Casimir inequalities for the spin-(½, ½, 1) Heisenberg chain of linked triangles

Each cell n ∈ ℤ has spins aₙ, bₙ and cₙ of lengths ½, ½ and 1 (ħ = 1), and

H = Σₙ [aₙ·bₙ + bₙ·cₙ + aₙ·cₙ + cₙ·aₙ₊₁].

Bound the ground-state energy per cell, e, in exact rationals by adding angular momenta.

Bounds and percentage ranges are rounded outwards (lower ends down, upper ends up), but a fraction's decimal after ≈ is rounded to the nearest. The gap and percentages come from the printed bounds.

Averaged over n, let x = ⟨aₙ·bₙ⟩, y = ⟨bₙ·cₙ⟩, z = ⟨aₙ·cₙ⟩ and u = ⟨cₙ·aₙ₊₁⟩, so that e = x + y + z + u. A block here is two groups of spins, with one coupling inside each and one between them. The pairs in a group of total length A add up to [A(A + 1) − Σs(s + 1)]/2, and groups of lengths A ≥ B have a scalar product in [−B(A + 1), AB]. A block's lowest level is a linear inequality on the means, and a linear program combines these.

Single bonds give x ≥ −3/4, y ≥ −1, z ≥ −1 and u ≥ −1, so e ≥ −3/4 − 1 − 1 − 1 = −15/4 = −3.75.

Blocks of three spins:
- With a₁ + c₁ of length ½ or 3/2, 3 b₁·(a₁ + c₁) + a₁·c₁ is at least −9/4 − 1 = −13/4 or −15/4 + 1/2 = −13/4, so 3x + 3y + z ≥ −13/4 (the last optimum had −25/4).
- a₂·(c₁ + c₂) ≥ −½×(2 + 1), so z + u ≥ −3/2 (was −2).
Then e = (1/3)(3x + 3y + z) + (2/3)(z + u) + (1/3)u ≥ −13/12 − 1 − 1/3 = −29/12 ≈ −2.4167. An optimal point is x = −1/12, y = −5/6, z = −1/2, u = −1. Such blocks of four, five or six gain nothing in x, y, z and u alone.

Bring in the uncoupled p = ⟨bₙ·aₙ₊₁⟩, which must cancel in the end:
- With b₁ + c₁ of length ½ or 3/2, (a₁ + a₂)·(b₁ + c₁) + b₁·c₁ is at least −1 − 1 = −2 or −5/2 + 1/2 = −2, so x + y + z + u + p ≥ −2.
- b₁·a₂ ≤ ½×½, so p ≤ 1/4.
Then e = (x + y + z + u + p) − p ≥ −2 − 1/4 = −9/4 = −2.25. An optimal point is x = 1/4, y = −1, z = −1, u = −1/2, p = 1/4.

All two-group blocks of up to six among seven consecutive spins (ordered a₁, b₁, c₁, a₂, …), with 18 unknowns, stay at −9/4. The uncoupled p was picked with hindsight, by trying subsets of the means in this program's certificate.

From above, take products of blocks in which two groups at full length are coupled to their least total spin. The projection theorem gives the moments, and a bond between blocks has their product. Periods of 1, 2 and 3 cells were searched.
- Single spins, repeated every cell: point a₁, b₁ up and c₁ down. Then x = 1/4, y = −1/2, z = −1/2 and u = −1/2, so e ≤ −5/4 = −1.25.
- Pairs, repeated every cell: couple c₁ with b₁ to total spin ½, pointing down, so that ⟨b₁·c₁⟩ = −1, ⟨cᶻ₁⟩ = −2/3 and ⟨bᶻ₁⟩ = 1/6; point a₁ up. Then x = 1/12, y = −1, z = −1/3 and u = −1/3, so e ≤ −19/12 ≈ −1.5833.
- Up to five spins, repeated every cell: couple b₁ + a₂ (spin 1) with c₁ to a singlet, so that, for example, ⟨b₁·c₁⟩ = −1. Then x = 0, y = −1, z = 0 and u = −1, so e ≤ −2.

Numerically, weighted clusters of 11 spins certify e ≥ −2.119 (0.5 s for the best cluster tried), and a matrix-product state of bond dimension 32 certifies e ≤ −2.099 (1 s). The gap between the rational bounds −9/4 and −2 is 0.250, about 12% of |e| ≈ 2.099. By the numerical bounds, the rational lower bound's own error is 52 to 61% of that gap.

The matrix-product state has x = 0.121, y = −0.987, z = −0.371, u = −0.863 and p = 0.232 (uncertified). Its excess over −9/4 is the sum of each inequality's slack times its multiplier:

inequality | slack | multiplier | product
x + y + z + u + p ≥ −2 | 0.132 | 1 | 0.132
p ≤ 1/4 | 0.018 | 1 | 0.018

These products, from the rounded means, add up to 0.150.

With coupling J on the u bonds, e = x + y + z + Ju. Leaving out the uncoupled pairs, the inequalities above give:

J | optimal x, y, z, u | e ≥
0 to 2/3 | 1/4, −1, −1, −1/2 | −7/4 − (1/2)J
2/3 to 4 | −1/12, −5/6, −1/2, −1 | −17/12 − J